Thermal correlation of the spin-½ XY antiferromagnet in a field on the martini lattice at T = 6

The infinite martini lattice has sites A, B, C and D in each cell (x,y). The bonds are A–B, A–C, A–D(0,−1), B–C, B–D(−1,0), C–D and their translates, where a bare letter means cell 0. Each site has Pauli matrices X, Y, Z, and H is the sum of XᵢXⱼ + YᵢYⱼ over bonds and −2 Zᵢ over sites. Bound ⟨X₁X₂⟩, where spin 1 is on A and spin 2 is on B, in any equilibrium state at temperature T = 6 that has all of H's symmetries.

Bounds are rounded outwards (lower ones down, upper ones up), unless marked "about". Gaps come from the printed numbers.

In equilibrium no local operator a can lower the free energy, which gives the energy–entropy balance ⟨a†[H,a]⟩/T ≥ ⟨a†a⟩ ln(⟨a†a⟩/⟨aa†⟩). The right side is convex, and so at least its tangent (1 + t)⟨a†a⟩ − c⟨aa†⟩ whenever c ≥ eᵗ.

Number the nearby sites 3 = C, 4 = D(0,−1), 5 = D(−1,0). Then [H, X₁] = −2iZ₁Y₂ − 2iZ₁Y₃ − 2iZ₁Y₄ − 4iY₁ and [H, Z₁] = −2iY₁X₂ + 2iX₁Y₂ − 2iY₁X₃ + 2iX₁Y₃ − 2iY₁X₄ + 2iX₁Y₄, and so on. Symmetry, with complex conjugation, reduces the averages needed below to m₁ = ⟨X₁X₂⟩, m₂ = ⟨Z₁Z₂⟩, m₃ = ⟨X₁X₄⟩, m₄ = ⟨X₂X₄⟩ and m₅ = ⟨Z₁⟩. Each inequality is scaled to whole numbers.

For a lower bound:
The positive operator (1 + X₂X₃)(1 + X₁X₃) gives 1 + 3m₁ ≥ 0.
So m₁ ≥ −1/3.

For an upper bound:
a = Z₂ + iX₁Y₂ − iY₁X₂ − Z₁ has ⟨a†a⟩ = 4 + 8m₁ − 4m₂, ⟨aa†⟩ = 4 − 8m₁ − 4m₂ and ⟨a†[H,a]⟩ = −16 − 64m₁ + 16m₂ − 16m₃ − 16m₄, and with t = 1/4, c = 9/7 gives −53 − 650m₁ + 53m₂ − 56m₃ − 56m₄ ≥ 0.
a = X₂ − X₁ + iY₁Z₂ − iZ₁Y₂ has ⟨a†a⟩ = 4 + 4m₂, ⟨aa†⟩ = 4 − 8m₁ − 4m₂ and ⟨a†[H,a]⟩ = −8 − 16m₁ − 8m₂ − 16m₃ + 32m₅, and with t = 1/2, c = 5/3 gives −1 − 24m₁ − 21m₂ − 4m₃ + 8m₅ ≥ 0.
The positive operator (1 + X₂X₄)(1 + X₁X₄) gives 1 + m₁ + m₃ + m₄ ≥ 0.
Added with weights 1, 2, 54, these make −1 − 644m₁ + 11m₂ − 10m₃ − 2m₄ + 16m₅ ≥ 0. As no m exceeds 1 in size, m₁ ≤ 19/322, about 0.059.

Imposing this for every a on k connected sites, at 12 equally spaced t up to ±1.1, with stationarity and positive density matrices on k + 1 sites, is a semidefinite program. Gaps are relative to the size of the last interval's midpoint, −0.119.
k | shapes of k sites | unknown averages | m₁ ≥ | m₁ ≤ | gap | time
1 | 2 | 6 | −1.000 | 0.426 | 1198% | 0.09 s
2 | 2 | 19 | −0.234 | −0.067 | 140% | 0.2 s
3 | 3 | 94 | −0.152 | −0.086 | 55% | 2 s

At k = 3, the range is [−0.334, 0.667] without the balance inequalities, [−0.238, −0.077] with only the negative t, [−0.155, −0.073] with only the positive t, and [−0.158, −0.083] with four t up to ±0.9. Leaving out stationarity changes neither end by as much as 0.001. At other temperatures, with the t spaced to suit, it is [−0.042, −0.036] at T = 24, [−0.083, −0.062] at T = 12, [−0.217, −0.084] at T = 3 and [−0.232, −0.046] at T = 3/2.